Delsarte–Yudin bounds for 125 pure states on ℂP⁶ with the Riesz repulsion 1/r^(3/2)

N = 125 pure states of a system with 7 levels act as classical particles. Unit vectors x and y have the distance r = √(1 − |⟨x,y⟩|²). The energy E sums 1/r^(3/2) over all 7750 pairs, and E₀ is its minimum.

Bounds are rounded outwards (lower ones down, upper ones up). Gaps come from the printed bounds, and shares of the gap are rounded so that they add up.

With t = |⟨x,y⟩|², a pair has f(t) = 1/(1 − t)^(3/4). The zonal polynomials of ℂP⁶ are P₁ = (7t − 1)/6, P₂ = (36t² − 16t + 1)/21, P₃ = (165t³ − 135t² + 27t − 1)/56, P₄ = (715t⁴ − 880t³ + 330t² − 40t + 1)/126, … By the addition theorem, each structure factor S_k = 1 + (2/125) Σ_pairs P_k(t) is a sum of squares. For h = Σ c_k P_k,
E = 7812.5 c₀ − 62.5 h(1) + Σ_pairs (f − h) + 62.5 Σ_(k≥1) c_k S_k,
so E₀ ≥ 7812.5 c₀ − 62.5 h(1) if h ≤ f and c₁, c₂, … ≥ 0.

Where should h touch f? The uniform moments are ⟨t^j⟩ = 1/7, 1/28, 1/84, … If S₁ to S_m vanished, a particle's 124 partners would have Σ t^j = 125⟨t^j⟩ − 1 = 118/7, 97/28, 41/84, … up to j = m. Rule m, the Gauss or Radau quadrature for these sums, puts w partners at each root t of a polynomial. As f's derivatives are nonnegative, its Hermite interpolant there is an h ≤ f. Each has c_k ≥ 0, and proves E₀ ≥ 62.5 Σ w f. The last column is the rule's own 1 + Σ w P_(m+1)(t), which no real configuration can make negative. All entries are calculated from the unrounded t and w.
m | polynomial | t (w) | f(t) | lower bound | S_(m+1)
1 | 434t − 59 | 0.136 (124) | 1.116 | 8647.5 | −2.0
2 | t(472t − 97) | 0 (41.97), 0.206 (82.03) | 1.000, 1.188 | 8715.44 | 0.66
At m = 3, 2736t² − 40t − 71 has a root outside (0, 1). Rule 2 has S₄ = 1.6, S₅ = 0.65, S₆ = 1.1, S₇ = 0.97, S₈ = 1.0, and nothing negative up to k = 14, so by duality those degrees add nothing.

For an explicit h of degree 2, round the nodes to 0, 0.2, 0.2 (doubled where h is tangent). Calculated unrounded and shown to 6 decimals, f's divided differences are
order 0: 1, 1.182177, 1.182177
order 1: 0.910885, 1.108291
order 2: 0.987029
h = 1 + 0.910885t + 0.987029t(t − 0.2)
= 1 + 0.713479t + 0.987029t²
= 1.137177 + 0.987565 P₁ + 0.575767 P₂.
Here f − h = t(t − 0.2)² f⁽³⁾(ξ)/6 ≥ 0, h(1) = 2.700509 and E₀ ≥ 8715.4.

The best of 87 numerical descents has, numerically, 125 inequivalent sites, with t from 5×10⁻⁶ to 0.329. Its verified energy gives 8715.44 ≤ E₀ ≤ 8720.64. Random positions average 8857.1, so the correlation energy (the amount that the upper bound saves) is 136.5. Relative to the correlation energy, the gap is 54% at degree 1 and 3.8% at 2.

Of the remaining gap of 5.20, Σ (f − h) supplies 97.2% (all shares are uncertified, and from unrounded values). Here the trial's pairs are assigned to the relaxed optimum's nearest shell in t:
r | partners, relaxed | partners, trial | share of gap
0.891 | 82.0 | 71.89 | 52.2%
1.000 | 42.0 | 52.11 | 45.0%
The S_k supply 2.8%. Forbidding P_k at degree 2 adds the last column to the relative gap. A 0 means zero within the solvers' tolerance.
k | c_k | relaxed S_k | trial S_k | share of gap | loss
1 | 0.990 | 0 | 1.9×10⁻⁵ | under 0.1% | 707%
2 | 0.583 | 0 | 0.0040 | 2.8% | 50%

No slack term can exceed the gap, so a ground state has every r ≥ 0.25 (by interval bounds on the last f − h; the trial's least is 0.819) and S₁ ≤ 5.20/(62.5c₁) ≤ 0.085.